A sum of squares for the Hubbard model on a graph of six sites and six bonds

The operator cᵢσ removes an electron of spin σ, with nᵢσ = c†ᵢσcᵢσ and nᵢ = nᵢ↑ + nᵢ↓. Summing over both spins, over all sites and over the bonds 1–2, 2–3, 2–4, 3–5, 4–5, 4–6, H = −Σ t(c†ᵢσcⱼσ + h.c.) + Σ U nᵢ↑nᵢ↓. There are N particles. Enclose the lowest eigenvalue E₀ for
  (a) t = 1; U = 4; N = 2
  (b) t = 3 on 1–2, 4–6 and 1 elsewhere; U = −4; N = 6

Bounds are rounded outwards (lower ones down, upper ones up). Unless stated otherwise, percentages come from the rounded numbers as printed.

(a) The aim is to write the energy as a constant plus squares A†A, whose means cannot be negative. H is unchanged by complex conjugation, ↑ ↔ ↓ and the site permutation (1 6)(2 4)(3 5). Average the ground state over the group that these generate, and write ≃ between operators that then have equal means. Then H ≃ −8c†₁↑c₂↑ − 8c†₂↑c₃↑ − 4c†₂↑c₄↑ − 4c†₃↑c₅↑ + 8n₁↑n₁↓ + 8n₂↑n₂↓ + 8n₃↑n₃↓. Take
  A₁ = 2n₆↑ − c†₆↑c₄↑ (a G condition, as squares of one-body operators are called)
    A₁†A₁ = n₄↑ + 4n₆↑ − n₄↑n₆↑ − (2c†₄↑c₆↑ + h.c.) ≃ 4n₁↑ + n₂↑ − 4c†₁↑c₂↑ − n₁↑n₂↑
  A₂ = n₅↓ − c†₅↓c₃↓ (a G condition)
    A₂†A₂ = n₃↓ + n₅↓ − n₃↓n₅↓ − (c†₃↓c₅↓ + h.c.) ≃ 2n₃↑ − 2c†₃↑c₅↑ − n₃↑n₅↑
  A₃ = 5n₅↑ − 4c†₅↑c₄↑ (a G condition)
    A₃†A₃ = 16n₄↑ + 25n₅↑ − 16n₄↑n₅↑ − (20c†₄↑c₅↑ + h.c.) ≃ 16n₂↑ + 25n₃↑ − 40c†₂↑c₃↑ − 16n₂↑n₃↑
  A₄ = n₂↑ − c†₂↑c₄↑ (a G condition)
    A₄†A₄ = n₂↑ + n₄↑ − n₂↑n₄↑ − (c†₂↑c₄↑ + h.c.) ≃ 2n₂↑ − 2c†₂↑c₄↑ − n₂↑n₄↑
  (Σn − 2) ≃ −2 + 4n₁↑ + 4n₂↑ + 4n₃↑, whose mean is 0
Let W = 20A₁†A₁ + 20A₂†A₂ + 2A₃†A₃ + 20A₄†A₄ − 23(Σn − 2), and compare it with the energy term by term:
operator | coefficient in W | in 10H
c†₁↑c₂↑ | 20·(−4) = −80 | −80
c†₂↑c₃↑ | 2·(−40) = −80 | −80
c†₂↑c₄↑ | 20·(−2) = −40 | −40
c†₃↑c₅↑ | 20·(−2) = −40 | −40
n₁↑n₁↓ | 0 | 80
n₂↑n₂↓ | 0 | 80
n₃↑n₃↓ | 0 | 80
n₁↑ | 20·4 − 23·4 = −12 | 0
n₂↑ | 20 + 2·16 + 20·2 − 23·4 = 0 | 0
n₁↑n₂↑ | 20·(−1) = −20 | 0
n₃↑ | 20·2 + 2·25 − 23·4 = −2 | 0
n₃↑n₅↑ | 20·(−1) = −20 | 0
n₂↑n₃↑ | 2·(−16) = −32 | 0
n₂↑n₄↑ | 20·(−1) = −20 | 0
1 | −23·(−2) = 46 | 0
So 10H ≃ W − 46 + 12n₁↑ + 2n₃↑ + 80n₁↑n₁↓ + 20n₁↑n₂↑ + 80n₂↑n₂↓ + 32n₂↑n₃↑ + 20n₂↑n₄↑ + 80n₃↑n₃↓ + 20n₃↑n₅↑. As ⟨W⟩ ≥ 0 and products of n's have means in [0, 1] and the other terms in [−½, ½], E₀ ≥ −23/5 = −4.6.

For an upper bound, fill the orbital (2, 4, 3, 4, 3, 2) with both spins. Then γᵢⱼ = ⟨c†ᵢcⱼ⟩ for one spin is the sum of vᵢvⱼ/|v|² over the orbitals v, so γ₁₁ = γ₆₆ = 2/29, γ₂₂ = γ₄₄ = γ₂₄ = 8/29, γ₃₃ = γ₅₅ = γ₃₅ = 9/58, γ₁₂ = γ₄₆ = 4/29, γ₂₃ = γ₄₅ = 6/29. By Wick's theorem, ⟨nᵢnⱼ⟩ = γᵢᵢγⱼⱼ − γᵢⱼ², without the last term for opposite spins, so ⟨n₁↑n₁↓⟩ = ⟨n₆↑n₆↓⟩ = 4/841, ⟨n₂↑n₂↓⟩ = ⟨n₄↑n₄↓⟩ = 64/841, ⟨n₃↑n₃↓⟩ = ⟨n₅↑n₅↓⟩ = 81/3364. This gives −8·(4/29) − 8·(6/29) − 4·(8/29) − 4·(9/58) = −130/29 from the hopping and 8·(4/841) + 8·(64/841) + 8·(81/3364) = 706/841 from the interaction. So ⟨H⟩ = −3064/841 ≤ −3.6432.

Hence −4.6 ≤ E₀ ≤ −3.6432, a gap of 21% of the energy that the trial state gains by hopping (4.483). Numerically (uncertified) E₀ ≈ −4.0010, so the lower bound has 63% of the slack. Of the unrounded lower bound's slack in the ground state, in shares rounded to add up, the squares in turn hold 3%, 5%, 15%, 12%, and the leftover terms 65%.

(b) Average as before. Then H ≃ −24c†₁↑c₂↑ − 8c†₂↑c₃↑ − 4c†₂↑c₄↑ − 4c†₃↑c₅↑ − 8n₁↑n₁↓ − 8n₂↑n₂↓ − 8n₃↑n₃↓. Take
  A₁ = 5c₁↑ − 7c₂↑ + 2c₃↑ + c₄↑ + 2n₂↓c₂↑
    A₁†A₁ = 25n₁↑ + 49n₂↑ + 4n₃↑ + n₄↑ − 24n₂↑n₂↓ − (35c†₁↑c₂↑ − 10c†₁↑c₃↑ − 5c†₁↑c₄↑ + 14c†₂↑c₃↑ + 7c†₂↑c₄↑ − 2c†₃↑c₄↑ − 10n₂↓c†₁↑c₂↑ − 4n₂↓c†₂↑c₃↑ − 2n₂↓c†₂↑c₄↑ + h.c.) ≃ 25n₁↑ + 50n₂↑ + 4n₃↑ − 70c†₁↑c₂↑ + 20c†₁↑c₃↑ + 10c†₁↑c₄↑ − 28c†₂↑c₃↑ − 14c†₂↑c₄↑ + 4c†₂↑c₅↑ − 24n₂↑n₂↓ + 20n₂↑c†₁↓c₂↓ + 8n₂↑c†₂↓c₃↓ + 4n₂↑c†₂↓c₄↓
  A₂ = c†₂↑ + 5c†₄↑ + 2c†₅↑ + 5c†₆↑ + 2n₄↓c†₄↑
    A₂†A₂ = 55 − n₂↑ − 25n₄↑ + 24n₄↓ − 4n₅↑ − 25n₆↑ − 24n₄↑n₄↓ − (5c†₂↑c₄↑ + 2c†₂↑c₅↑ + 5c†₂↑c₆↑ + 10c†₄↑c₅↑ + 25c†₄↑c₆↑ + 10c†₅↑c₆↑ + 2n₄↓c†₂↑c₄↑ + 4n₄↓c†₄↑c₅↑ + 10n₄↓c†₄↑c₆↑ + h.c.) ≃ 55 − 25n₁↑ − 2n₂↑ − 4n₃↑ − 50c†₁↑c₂↑ − 20c†₁↑c₃↑ − 10c†₁↑c₄↑ − 20c†₂↑c₃↑ − 10c†₂↑c₄↑ − 4c†₂↑c₅↑ − 24n₂↑n₂↓ − 20n₂↑c†₁↓c₂↓ − 8n₂↑c†₂↓c₃↓ − 4n₂↑c†₂↓c₄↓
  A₃ = 2n₁↑ − c†₂↓c₁↓ − 2n₁↑n₁↓
    A₃†A₃ = 4n₁↑ + n₁↓ − 4n₁↑n₁↓ − n₁↓n₂↓ − (2n₁↑c†₁↓c₂↓ + h.c.) ≃ 5n₁↑ − 4n₁↑n₁↓ − n₁↑n₂↑ − 4n₁↑c†₁↓c₂↓
  A₄ = c†₆↑c₄↓ − 2c†₆↑c₆↓ (a G condition)
    A₄†A₄ = n₄↓ + 4n₆↓ − n₄↓n₆↑ − 4n₆↑n₆↓ − (2c†₄↓c₆↓ − 2n₆↑c†₄↓c₆↓ + h.c.) ≃ 4n₁↑ + n₂↑ − 4c†₁↑c₂↑ − 4n₁↑n₁↓ − n₁↑n₂↓ + 4n₁↑c†₁↓c₂↓
  A₅ = c†₃↑c₅↓ − c†₅↑c₃↓ + 4c†₅↑c₅↓ (a G condition)
    A₅†A₅ = n₃↓ + 17n₅↓ − n₃↑n₅↓ − n₃↓n₅↑ − 16n₅↑n₅↓ − (4c†₃↓c₅↓ − 4n₅↑c†₃↓c₅↓ + 4n₅↓c†₃↑c₅↑ − c†₃↑c†₃↓c₅↓c₅↑ + h.c.) ≃ 18n₃↑ − 8c†₃↑c₅↑ − 16n₃↑n₃↓ − 2n₃↑n₅↓ + 2c†₃↑c†₃↓c₅↓c₅↑
  (Σn − 6) ≃ −6 + 4n₁↑ + 4n₂↑ + 4n₃↑, whose mean is 0
Let W = 2A₁†A₁ + 2A₂†A₂ + 12A₃†A₃ + 12A₄†A₄ + 6A₅†A₅ − 27(Σn − 6):
operator | in W | in 12H
c†₁↑c₂↑ | 2·(−70) + 2·(−50) + 12·(−4) = −288 | −288
c†₂↑c₃↑ | 2·(−28) + 2·(−20) = −96 | −96
c†₂↑c₄↑ | 2·(−14) + 2·(−10) = −48 | −48
c†₃↑c₅↑ | 6·(−8) = −48 | −48
n₁↑n₁↓ | 12·(−4) + 12·(−4) = −96 | −96
n₂↑n₂↓ | 2·(−24) + 2·(−24) = −96 | −96
n₃↑n₃↓ | 6·(−16) = −96 | −96
n₁↑ | 2·25 + 2·(−25) + 12·5 + 12·4 − 27·4 = 0 | 0
c†₁↑c₃↑ | 2·20 + 2·(−20) = 0 | 0
c†₁↑c₄↑ | 2·10 + 2·(−10) = 0 | 0
n₂↑c†₁↓c₂↓ | 2·20 + 2·(−20) = 0 | 0
n₂↑ | 2·50 + 2·(−2) + 12 − 27·4 = 0 | 0
n₃↑ | 2·4 + 2·(−4) + 6·18 − 27·4 = 0 | 0
c†₂↑c₅↑ | 2·4 + 2·(−4) = 0 | 0
n₂↑c†₂↓c₃↓ | 2·8 + 2·(−8) = 0 | 0
n₂↑c†₂↓c₄↓ | 2·4 + 2·(−4) = 0 | 0
n₁↑c†₁↓c₂↓ | 12·(−4) + 12·4 = 0 | 0
n₁↑n₂↑ | 12·(−1) = −12 | 0
n₁↑n₂↓ | 12·(−1) = −12 | 0
n₃↑n₅↓ | 6·(−2) = −12 | 0
c†₃↑c†₃↓c₅↓c₅↑ | 6·2 = 12 | 0
1 | 2·55 − 27·(−6) = 272 | 0
So 12H ≃ W − 272 + 12n₁↑n₂↑ + 12n₁↑n₂↓ + 12n₃↑n₅↓ − 12c†₃↑c†₃↓c₅↓c₅↑. Thus E₀ ≥ (−272 − 6)/12 = −139/6 ≥ −23.1667.

For an upper bound, take the product (unnormalized; a ket lists its sites' occupations 0, ↑, ↓ or 2, and its own creation operators stand in the order of those sites, ↑ before ↓):
  4|20⟩ + 3|↑↓⟩ − 3|↓↑⟩ + 4|02⟩ on sites 1 and 2, with ⟨c†₁↑c₂↑⟩ = ⟨c†₁↓c₂↓⟩ = 12/25, ⟨n₁↑n₁↓⟩ = ⟨n₂↑n₂↓⟩ = 8/25
  5|20⟩ + 2|↑↓⟩ − 2|↓↑⟩ + 5|02⟩ on sites 3 and 5, with ⟨c†₃↑c₅↑⟩ = ⟨c†₃↓c₅↓⟩ = 10/29, ⟨n₃↑n₃↓⟩ = ⟨n₅↑n₅↓⟩ = 25/58
  4|20⟩ + 3|↑↓⟩ − 3|↓↑⟩ + 4|02⟩ on sites 4 and 6, with ⟨c†₄↑c₆↑⟩ = ⟨c†₄↓c₆↓⟩ = 12/25, ⟨n₄↑n₄↓⟩ = ⟨n₆↑n₆↓⟩ = 8/25
The blocks are created one after another. Between two of them, hopping has mean 0, and densities are independent. This gives −24·(12/25) − 4·(10/29) = −9352/725 from the hopping and −16·(8/25) − 8·(25/58) = −6212/725 from the interaction. So ⟨H⟩ ≤ −21.4675.

Hence −23.1667 ≤ E₀ ≤ −21.4675, a gap of 13% of the energy that the trial state gains by hopping (12.899). Numerically E₀ ≈ −21.9836, so the lower bound has 70% of the slack.